A moment bootstrap for the t–J model on the square lattice at n = 2/5

Spin-½ electrons move on an infinite two-dimensional lattice, and the operators c are projected so that no site is doubly occupied. The bond vectors, in the lattice basis, are (1,0), (0,1). Each site has four bonds.

  H = Σ_bonds [−t T_ij + J(S_i·S_j − (1/4) n_i n_j)],

with T_ij = Σ_σ (c†_iσ c_jσ + h.c.), n_i = n_i↑ + n_i↓ and S_i the spin at i. Here t = 1 and J = 0.4. There are n = 2/5 electrons per site, and e is the ground-state energy per site. Which families of operators raise the lower bound on e most?

Bounds on e are rounded outwards (lower ones down, upper ones up), and a tiny safety margin can shift even round values. Gaps and percentages come from the rounded bounds.

For any operators O_a, the matrix ⟨O_a† O_b⟩ is positive semidefinite. The expectation values (moments) of a ground state averaged over the symmetries of H obey this. So the least energy of all symmetric moments that do, and that have the given density, is a lower bound, which a sum of squares certifies. Sites are named by position, so 10 is the site at (1,0). The equation of motion
  [c↑(11), H] = −[c↑(01) + c↑(10) + c↑(12) + c↑(21)] − 0.1 [n(01) + n(10) + n(12) + n(21)] c↑(11) + 0.2([S(01) + S(10) + S(12) + S(21)]·σ c(11))↑ + 0.5 n(11) [c↑(01) + c↑(10) + c↑(12) + c↑(21)] − (S(11)·σ [c(01) + c(10) + c(12) + c(21)])↑
suggests which O to try, with σ the Pauli matrices.

Positive density matrices on single bonds, kept throughout, give e ≥ −1.6001. At that optimum the amplitudes g = ⟨c†_i↑ c_j↑⟩ around a site have Σg² = 4 × 0.200² ≈ 0.160, about at Pauli's limit ⟨n↑⟩(1 − ⟨n↑⟩) = 0.200 × 0.800 ≈ 0.160. Operators are taken from windows: those of radius 0 to 4, counted in bonds, around the sites 00 01 hold 2, 8, 18, 32 and 50 sites. Taking as O every c_i and c†_i in the largest window gives −1.1822. That optimum has Σg² = 4 × 0.135² ≈ 0.073. The site is empty, spin up or spin down with probabilities 0.600, 0.200 and 0.200, and Cauchy–Schwarz limits Σg² to 0.600 × 0.200 ≈ 0.120. With windows of radius 0, 1, 2, 3 and 4 this bound is −1.6001, −1.2676, −1.2250, −1.1961 and −1.1822.

Upper bounds come from trial states. Uncorrelated sites, filled at random, have energy −0.032. A Fermi sea with one fixed spin direction on each site (a net spin of 0.20 per site) gives e ≤ −0.7914. Separate strips holding 7/8 of the bonds, in matrix-product states of bond dimension 120, give e ≤ −0.8699. A gap is the distance from a lower bound to −0.8699, relative to the energy −0.032 + 0.8699 = 0.8379 gained over the uncorrelated sites.

Each round now tries every remaining family and keeps the best. One-site operators fill the window of radius 3, and the others that of radius 2, which has 25 bonds. Here a pair i, j is a bond; a triple i, j, k is any three connected sites; l is two bonds from i; ñ_i = n_i − 2/3. Adjoints and all spin components are included. The 5-site ρ is the density matrix of the sites 00 01 02 10 11. A ground state also has ⟨[H, O]⟩ = 0, which is tried for number-conserving O of low degree whose equation needs no new moments. Each entry is the rise of the rounded lower bound, in percent of the distance 0.3123 from −1.1822 to the upper bound, and 0 stands for anything under 0.05.
family | new moments at first | round 1 | round 2 | round 3
{n_i, S_i, c†_i c_j} | 151 | 8.0 | 1.8 | 0
c_i c_j | 40 | 0 | 0 | 0
ñ_i c_j | 112 | 19.5 | 2.4 | kept
S_i c_j | 167 | 53.2 | kept | kept
S_i S_j | 57 | 0 | 0 | 0
c_i c_j c_k | 443 | 0 | 0 | 0
c_i c_l | 99 | 0 | 0 | 0
5-site ρ | 454 | 29.7 | 2.1 | 0.3
⟨[H, O]⟩ = 0 | 0 | no equations | no equations | no equations
Most of what 5-site ρ offered in round 1 is also supplied by S_i c_j. Most of what ñ_i c_j offered in round 1 is also supplied by S_i c_j.

In the ladder each row adds to those above it. The last columns are some uncertified means at one optimum. Sums and limits use their unrounded values.
added | moments | largest matrix | seconds for this solve alone | lower bound | gap | T_ij | S_i·S_j | n_i n_j | Σg² | its Cauchy–Schwarz limit
bonds only | 4 | 2 | <0.1 | −1.6001 | 87% | 0.800 | 0.000 | 0.000 | 0.160 | 0.120
c_i | 32 | 50 | <0.1 | −1.1822 | 37% | 0.539 | −0.098 | 0.131 | 0.073 | 0.120
S_i c_j | 199 | 100 | 0.6 | −1.0161 | 17% | 0.479 | −0.035 | 0.149 | 0.057 | 0.120
ñ_i c_j | 391 | 150 | 2 | −1.0086 | 17% | 0.480 | −0.033 | 0.111 | 0.058 | 0.120
5-site ρ | 779 | 150 | 2 | −1.0077 | 16% | 0.480 | −0.031 | 0.111 | 0.058 | 0.120
all the others at once | 1509 | 150 | 9 | −1.0076 | 16% | 0.480 | −0.031 | 0.111 | 0.058 | 0.120

From the bound −1.0077 after round 3, leaving out c_i costs 0.0921; S_i c_j costs 0.0387; ñ_i c_j costs 0.0019; 5-site ρ costs 0.0009.

The gap 0.1377 of the best bound splits among the terms of H by the difference of their uncertified means:
term | coefficient per site | mean in the bound | in the best trial state | part of the gap
T_ij | −2 | 0.4802 | 0.4098 | 0.141
S_i·S_j | 0.8 | −0.0313 | −0.0324 | −0.001
n_i n_j | −0.2 | 0.1109 | 0.1222 | −0.002

Result: −1.0076 ≤ e ≤ −0.8699, a gap of 16%. The best mean-field energy found, −0.7914, is too high by 0.0785 to 0.2162.